Weighted Anderson clusters for the spin-1 Heisenberg sawtooth chain with biquadratic exchange

Each cell n ∈ ℤ has spins aₙ and bₙ of length 1 (ħ = 1), and

H = Σₙ [−aₙ·bₙ − bₙ·aₙ₊₁ + aₙ·aₙ₊₁ − (aₙ·bₙ)² − (bₙ·aₙ₊₁)² + (aₙ·aₙ₊₁)²].

Bound the ground-state energy per cell, e, by sharing each coupling among its copies in a finite cluster, equally and then optimally.

Gaps come from the printed, rounded bounds.

If the translates of K add up to H, then e is at least K's lowest level. All bounds are verified and rounded outwards. On the consecutive sites a₁, b₁, a₂, b₂ (written a₁…b₂), equal shares give

K = −(1/2) [a₁·b₁ + a₂·b₂ + (a₁·b₁)² + (a₂·b₂)²] − b₁·a₂ + a₁·a₂ − (b₁·a₂)² + (a₁·a₂)².

For total spin 3, with a₁ + b₁ and a₁ + b₁ + a₂ of lengths (1, 2), (2, 2) or (2, 3), the matrix is [[−1, −√3, 0], [−√3, −5/3, −√2/3], [0, −√2/3, −4/3]]. The sectors of K begin at −3 for total spin 0 (3 multiplets), −3.1701 for 1 (6), −3.1701 for 2 (6), −3.1701 for 3 (3) and −2 for 4 (1). The lowest is a root of λ³ + 4λ² + 2λ − 2. So e ≥ −3.171.

On average the three lowest multiplets have ⟨a₁·b₁⟩ = −0.09 and ⟨a₂·b₂⟩ = 0.26; ⟨(a₁·b₁)²⟩ = 1.34 and ⟨(a₂·b₂)²⟩ = 1.58. To first order, moving part of a negative coupling to a copy with a lower mean raises the mean level. Optimizing and rounding gives

K = −a₁·b₁ − b₁·a₂ + a₁·a₂ − (a₁·b₁)² − (b₁·a₂)² + (a₁·a₂)².

For total spin 0, with a₁ + b₁ of length 0, 1 or 2, the matrix is [[−2, −2√3/3, 0], [−2√3/3, 0, √15/3], [0, √15/3, −2]]. The sectors of K begin at −3 for total spin 0, −3 for 1, −3 for 2, −3 for 3 and −2 for 4. So e ≥ −3. These shares leave b₂ out altogether.

Matrix-product states of bond dimension χ give e ≤ −2.571 (χ = 2), −2.674 (χ = 4), −2.710 (χ = 8), −2.722 (χ = 16), −2.725 (χ = 32) and −2.726 (χ = 48). For 8 of the 13 clusters tried, picked by their results, the table has the lower bound with equal shares, that level's total spin, and the bound with optimized shares. A gap is the distance to −2.726 as a fraction of that bound's depth below the infinite-temperature energy of −4/3.

cluster | spins | states | equal shares | total spin | gap | optimized | gap | time
a₁b₁a₂ | 3 | 27 | −3 | degenerate | 20% | −3 | 20% | 0.01 s
a₁…b₂ | 4 | 81 | −3.171 | degenerate | 32% | −3 | 20% | 0.03 s
a₁…a₃ | 5 | 243 | −2.932 | degenerate | 15% | −2.930 | 15% | 0.07 s
a₁…b₃ | 6 | 729 | −3.041 | degenerate | 23% | −2.927 | 14% | 0.2 s
a₁…a₄ | 7 | 2187 | −2.841 | degenerate | 8.3% | −2.826 | 7.2% | 0.8 s
a₁…b₄ | 8 | 6561 | −2.918 | degenerate | 14% | −2.826 | 7.2% | 10 s
a₁…a₅ | 9 | 19683 | −2.805 | degenerate | 5.7% | −2.783 | 4.1% | 17 s
b₁…b₅ | 9 | 19683 | −2.967 | degenerate | 17% | −2.826 | 7.2% | 110 s

So −2.783 ≤ e ≤ −2.726. The lower bound comes from the row a₁…a₅, by a separate certificate that is not printed. On a₁…a₄ optimizing gains 0.015. With the rest kept equal, reweighting aₙ·bₙ and bₙ·aₙ₊₁ alone recovers 5% of the unrounded gain; aₙ·aₙ₊₁ alone, 43%; (aₙ·bₙ)² and (bₙ·aₙ₊₁)² alone, 0.5%; (aₙ·aₙ₊₁)² alone, 11% (separate gains need not add up).

On a₁…a₅, the rounded shares below, listed from left to right, prove e ≥ −2.784. This cluster's −2.783 in the table above uses the shares before rounding. At the optimum, some state of the lowest level gives all copies of a term one mean. The means are uncertified.

term | copies' means at equal shares (averaged over several lowest states) | new shares | common mean at the optimum | trial state
aₙ·bₙ | 0.18, 0.16, 0.23, 0.06 | −0.18, −0.27, −0.32, −0.23 | 0.186 | 0.185
bₙ·aₙ₊₁ | 0.06, 0.23, 0.16, 0.18 | −0.23, −0.32, −0.27, −0.18 | 0.186 | 0.185
aₙ·aₙ₊₁ | −0.88, −0.64, −0.64, −0.88 | 0.18, 0.32, 0.32, 0.18 | −0.715 | −0.665
(aₙ·bₙ)² | 1.39, 1.44, 1.38, 1.45 | −0.18, −0.27, −0.32, −0.23 | 1.395 | 1.415
(bₙ·aₙ₊₁)² | 1.45, 1.38, 1.44, 1.39 | −0.23, −0.32, −0.27, −0.18 | 1.395 | 1.415
(aₙ·aₙ₊₁)² | 1.05, 1.14, 1.14, 1.05 | 0.18, 0.32, 0.32, 0.18 | 1.095 | 1.138

Periodic rings have the uncertified energies per cell −2.8685 for 3 cells (below [−2.783, −2.726]), −2.6830 for 4 (above) and −2.7034 for 5 (above).

With coupling J on (aₙ·aₙ₊₁)², the cluster a₁…b₂ has these rounded best shares. The upper bounds use χ ≤ 16.

J | equal-share bound | shares of aₙ·bₙ | (aₙ·bₙ)² | e ≥ | e ≤
0.25 | −4.403 | −0.5, −0.5 | −1/3, −2/3 | −4.348 | −3.999
0.5 | −3.807 | −1, 0 | −1, 0 | −3.5 | −3.449
1.5 | −2.671 | −1, 0 | −1, 0 | −2.5 | −2.195
2 | −2.171 | −1, 0 | −1, 0 | −2 | −1.684